12 repelling beads joined by 16 springs

Classical beads a to l move in three dimensions. Each of the springs ab, al, bc, bf, bi, cd, de, ef, ei, el, fg, fk, gh, hi, ij, jk has the energy r²/2, and each of the 66 pairs of beads adds 1/r, r being their distance. Springs can cross. Enclose the lowest energy E₀.

Bounds are rounded outwards (lower ones down, upper ones up), the best c down, and energies in other dimensions up. Unless stated otherwise, gaps come from the printed bounds, and shares of the gap are rounded so that they add up.

For any w > 0, 1/r ≥ m(w) − wr²/2 with m = (3/2)w^(1/3), and equality at w = 1/r³. Giving each pair a weight w leaves Σ m(w) plus a quadratic form in the positions, with the matrix Ω = L − L(w), where L is the springs' graph Laplacian and L(w) that of the weights. So Ω ⪰ 0 proves E₀ ≥ Σ m(w).

Equal weights. The degrees are 2, 4, 2, 2, 4, 4, 2, 2, 4, 2, 2, 2, and det(λ − L) = λ(λ − 1)²(λ − 2)²(λ − 3)³(λ − 5)²(λ² − 7λ + 4). Its lowest nonzero root, 0.6277, must cover the eigenvalue 12w of L(w), so w = 0.0523 (rounded down) and E₀ ≥ 37.02.

Paths. There are 16, 30, 20 pairs at graph distances D = 1, 2, 3. Try w = c/D³. By Cauchy–Schwarz a pair's r² is at most D times the sum of r² along a shortest path, so it loads each spring there by c/D², shared equally among such paths. The loads, divided by c, are
bf bi ef ei: 1 + 5/4 + 4/9 = 2.6944
ab bc de el fg fk hi ij: 1 + 4/4 + 5/9 = 2.5556
al cd gh jk: 1 + 2/4 + 1/9 = 1.6111
Loads up to 1 keep Ω ⪰ 0, so c ≈ 0.3711. The unrounded c gives m ≈ 1.0780, 0.5390, 0.3593 and E₀ ≥ 40.60. Testing Ω directly allows c = 0.4498, for 43.29.

Free weights. E is convex in the Gram matrix of the beads, so its minimum in 11 dimensions is easy to find, and its unrounded distances give the best w, here rounded down.
pairs | D | r | w | m | r in 3D
ab bc de el fg fk hi ij | 1 | 1.464 | 0.318 | 1.0238 | 1.47
al cd gh jk | 1 | 1.170 | 0.624 | 1.2818 | 1.16
bf bi ef ei | 1 | 1.486 | 0.304 | 1.0086 | 1.50
ac dl gk hj | 2 | 2.163 | 0.0988 | 0.6934 | 2.10
ae bd bl ce fh fj gi ik | 2 | 1.930 | 0.139 | 0.7770 | 1.92
af ai bg bh bj bk cf ci df di eg eh ej ek fl il | 2 | 2.543 | 0.0607 | 0.5895 | 2.31–2.84
be fi | 2 | 1.351 | 0.405 | 1.1098 | 1.31
ad cl gj hk | 3 | 2.459 | 0.0672 | 0.6098 | 2.40
ag ah aj ak cg ch cj ck dg dh dj dk gl hl jl kl | 3 | 3.559 | 0.0221 | 0.4209 | 3.28–3.96
Ω has the diagonal 0.543, 1.83, 0.543, 0.543, 1.83, 1.83, 0.543, 0.543, 1.83, 0.543, 0.543, 0.543, and exact elimination finds only the positive pivots 0.543, 0.974, 0.206, 0.154, 0.02, 0.729, 0.224, 0.01, 0.008, 0.005, 0.001. So E₀ ≥ 47.16. Weights of 14 digits (<0.01 s) give 47.19, and with the best of 150 descents in 3D,
47.19 ≤ E₀ ≤ 47.34.

Relative to the upper bound, the gap is 22% with equal weights, 14% with paths, 8.6% with the best c and 0.32% with free weights. The relaxed optimum spans 5 dimensions (numerically), with Σx² = 20.6, 4.68, 4.68, 2.28, 2.28 along its principal axes. The trial has Σx² = 22.1, 6.62, 6.62. Of the gap, from unrounded values, 0.5% is the quadratic form Ω, and the tangents lose 99.5%, led by the rows of af (72.5%), ag (22.4%) and ac (1.5%). The best energies found in 1D (62.21) and in 2D (49.07) obey the same bound.